Proving the ground-state spin of a seven-site cluster with 16 bonds as the repulsion varies

The seven sites have one orbital each, and the 16 bonds are 1–2–…–7, 1–3, 1–4, 1–5, 1–6, 1–7, 3–6, 3–7, 4–6, 4–7 and 5–7. The Hamiltonian is H = −t Σ hᵢⱼ + U Σ nᵢ↑nᵢ↓ + V Σ (nᵢ − 1)(nⱼ − 1), where hᵢⱼ = Σσ (c†ᵢσ cⱼσ + h.c.) hops along a bond. Here t = −1 and V = 2 on the bonds, so energies are in units of |t|.

E(S) is the finite model's lowest energy with four electrons and total spin S. Which spin is lowest at each point of 3 ≤ U ≤ 16?

Lower bounds are rounded down, intervals where the spin is proved are rounded inwards, and those that contain a crossing outwards. Percentages come from the printed intervals.

The one-electron levels are −1.882, −1.476, −1 (twice), −0.344, 0.864 and 4.839, so four free electrons close a shell below a gap of 0.476. Values on a grid prove nothing in between, but each E is a minimum of functions linear in U, and so is concave. It therefore lies above the chord through any two lower bounds, between their points, and below the straight line ⟨H(U)⟩ of any one trial state, whose slope is that state's number of doubly occupied sites. The lower bounds below come from verified Cholesky factorizations (the numbers of multiplets are 196 for S = 0, 210 for S = 1 and 35 for S = 2; 0.3 s in all), and the lines from the lowest state at each point, rounded upwards.

U | E(0) ≥ | line above E(0) | E(1) ≥ | line above E(1) | E(2) ≥ | line above E(2)
3 | −3.7816 | −6.5943 + 0.9377U | −3.3415 | −5.634 + 0.7643U | −2.3546 | −2.3545
4.5 | −2.5333 | −5.8235 + 0.7312U | −2.5254 | −2.9389 + 0.092U | −2.3546 | −2.3545
4.55 | −2.4969 | −5.7939 + 0.7247U | −2.5209 | −2.9285 + 0.0897U | −2.3546 | −2.3545
5 | −2.4365 | −2.8832 + 0.0894U | −2.4845 | −2.8496 + 0.0731U | −2.3546 | −2.3545
6 | −2.3629 | −2.7291 + 0.0611U | −2.4242 | −2.7233 + 0.0499U | −2.3546 | −2.3545
8 | −2.2709 | −2.5498 + 0.0349U | −2.3499 | −2.5714 + 0.0277U | −2.3546 | −2.3545
16 | −2.1273 | −2.2761 + 0.0094U | −2.2393 | −2.3503 + 0.007U | −2.3546 | −2.3545

The lines above E(0) from U = 3 and 4.5 meet at U ≈ 3.73269, at a height of −3.0942. The nearest rival chord, under E(1), is at −2.9429 there and clears both ends too, so S = 0 on that whole interval. Between U = 4.5 and 4.55, the chord under E(1) minus the line −5.8235 + 0.7312U above E(0) goes from 0.0077 to −0.02436, which gives S = 0 from 4.5 up to 4.512. Between U = 6 and 8, the chord under E(2) minus the line −2.7233 + 0.0499U above E(1) goes from 0.0693 to −0.0305, which gives S = 1 from 6 up to 7.388. Between U = 8 and 6, the chord under E(1) minus the line −2.3545 above E(2) goes from 0.0046 to −0.0697, which gives S = 2 from 8 down to 7.877. The points were chosen one at a time, each near the middle of a long stretch that was still open. Using every interval's chords and the lines from its two ends, they decide this much:

point added | proved | share of the range left open
3 and 16 | S = 0 on (3, 3.51); S = 2 on (14.65, 16) | 86%
8 | S = 0 on (3, 3.59); S = 1 on (7.72, 7.82); S = 2 on (7.98, 16) | 33%
6 | S = 0 on (3, 3.69); S = 1 on (5.86, 7.82); S = 2 on (7.88, 16) | 17%
5 | S = 0 on (3, 3.86); S = 1 on (4.93, 7.82); S = 2 on (7.88, 16) | 8.7%
4.5 | S = 0 on (3, 4.51); S = 1 on (4.59, 7.82); S = 2 on (7.88, 16) | 1.1%
4.55 | S = 0 on (3, 4.512); S = 1 on (4.514, 7.826); S = 2 on (7.877, 16) | 0.41%

The singlet and the triplet cross somewhere in 4.512 ≤ U ≤ 4.514. At U = 4.5 their lines' slopes are 0.7312 and 0.092, so raising U favours the triplet. The triplet and the quintet cross somewhere in 7.826 ≤ U ≤ 7.877. At U = 8 their lines' slopes are 0.0277 and 0, so raising U favours the quintet.